Closed walks for free fermions on a sawtooth ring of four triangles

Each site has one fermion mode, and the number of particles is free. Enclose the lowest eigenvalue E₀ of
  (a) H = (−c₁†c₂ + c₁†c₃ + c₁†c₇ − c₁†c₈ − c₂†c₃ − c₃†c₄ + c₃†c₅ − c₄†c₅ − c₅†c₆ + c₅†c₇ − c₆†c₇ − c₇†c₈ + h.c.) + c₁†c₁ − c₂†c₂ + c₃†c₃ − c₄†c₄ + c₅†c₅ − c₆†c₆ + c₇†c₇ − c₈†c₈
  (b) H = (−c₁†c₂ − c₁†c₃ − c₁†c₇ − c₁†c₈ − c₂†c₃ − c₃†c₄ − c₃†c₅ − c₄†c₅ − c₅†c₆ − c₅†c₇ − c₆†c₇ − c₇†c₈ + h.c.) + c₁†c₁ − c₂†c₂ + c₃†c₃ − c₄†c₄ + c₅†c₅ − c₆†c₆ + c₇†c₇ − c₈†c₈

Bounds, including intermediate ones, are rounded outwards (lower ones down, upper ones up). Percentages come from the rounded numbers as printed.

(a) Let T be the one-particle matrix. Filling its negative levels gives E₀ = (tr T − S)/2, with S = tr |T|. S is bounded through the traces of powers of T, which are sums over closed walks. Here tr T = 0. Applied to each site's unit vector, T, T² and T³ give
  site 1 (and 3, 5, 7, in another order): (1, −1, 1, 0, 0, 0, 1, −1), (5, −1, 3, −1, 2, −1, 3, −1), (13, −7, 12, −4, 10, −4, 12, −7)
  site 2 (and 4, 6, 8): (−1, −1, −1, 0, 0, 0, 0, 0), (−1, 3, −1, 1, −1, 0, −1, 1), (−7, −1, −7, 1, −4, 2, −4, 1)
Their squared norms add up to tr T² = 4·5 + 4·3 = 32, tr T⁴ = 4·51 + 4·15 = 264 and tr T⁶ = 4·687 + 4·137 = 3296. By Hölder's inequality, √((tr T²)³/tr T⁴) ≤ S ≤ √(n tr T²) for n sites. That is √(32³/264) ≤ S ≤ √(8·32), or 11.1409 ≤ S ≤ 16.

By the rows' sums of absolute values, every level has a size x between 0 and 5. Sum over the levels a polynomial that is nonnegative there, and whose only odd power is x:
  (x − 2)²(5 − x)(x + 9) = −x⁴ + 57x² − 196x + 180, so S ≤ (−264 + 57·32 + 180·8)/196 = 750/49 ≤ 15.3062
  (x² − 5x + 5)²(x² + 10x + 30) = x⁶ − 35x⁴ + 575x² − 1250x + 750, so S ≤ (3296 − 35·264 + 575·32 + 750·8)/1250 = 14.7648
  x(2x − 5)²(5 − x)(8x² + 80x + 225) = −32x⁶ + 1300x⁴ − 18125x² + 28125x, so S ≥ (32·3296 − 1300·264 + 18125·32)/28125 ≥ 12.1696
Finally, E₀ = −S/2.

Hence −7.3824 ≤ E₀ ≤ −6.0848, a gap of 21% of the upper bound's depth below the spectrum's mean (at 0). Numerically (uncertified) E₀ ≈ −7.2925, so the upper bound has 93% of the slack.

(b) Here tr T = 0. Applied to each site's unit vector, T, T² and T³ give
  site 1 (and 3, 5, 7): (1, −1, −1, 0, 0, 0, −1, −1), (5, 1, −1, 1, 2, 1, −1, 1), (5, −5, −10, −2, 2, −2, −10, −5)
  site 2 (and 4, 6, 8): (−1, −1, −1, 0, 0, 0, 0, 0), (1, 3, 1, 1, 1, 0, 1, 1), (−5, −5, −5, −3, −2, −2, −2, −3)
So tr T² = 4·5 + 4·3 = 32, tr T⁴ = 4·35 + 4·15 = 200 and tr T⁶ = 4·287 + 4·105 = 1568. By Hölder's inequality, √(32³/200) ≤ S ≤ √(8·32), or 12.8 ≤ S ≤ 16.

Now x ≤ 5:
  (x − 2)²(5 − x)(x + 9) = −x⁴ + 57x² − 196x + 180, so S ≤ (−200 + 57·32 + 180·8)/196 = 766/49 ≤ 15.6327
  (x² − 5x + 6)²(x² + 10x + 31) = x⁶ − 32x⁴ + 583x² − 1500x + 1116, so S ≤ (1568 − 32·200 + 583·32 + 1116·8)/1500 = 15.168
  x(2x − 5)²(5 − x)(8x² + 80x + 225) = −32x⁶ + 1300x⁴ − 18125x² + 28125x, so S ≥ (32·1568 − 1300·200 + 18125·32)/28125 ≥ 13.1618
Finally, E₀ = −S/2.

Hence −7.584 ≤ E₀ ≤ −6.5809, a gap of 15% of the upper bound's depth below the spectrum's mean (at 0). Numerically E₀ ≈ −7.4641, so the upper bound has 88% of the slack.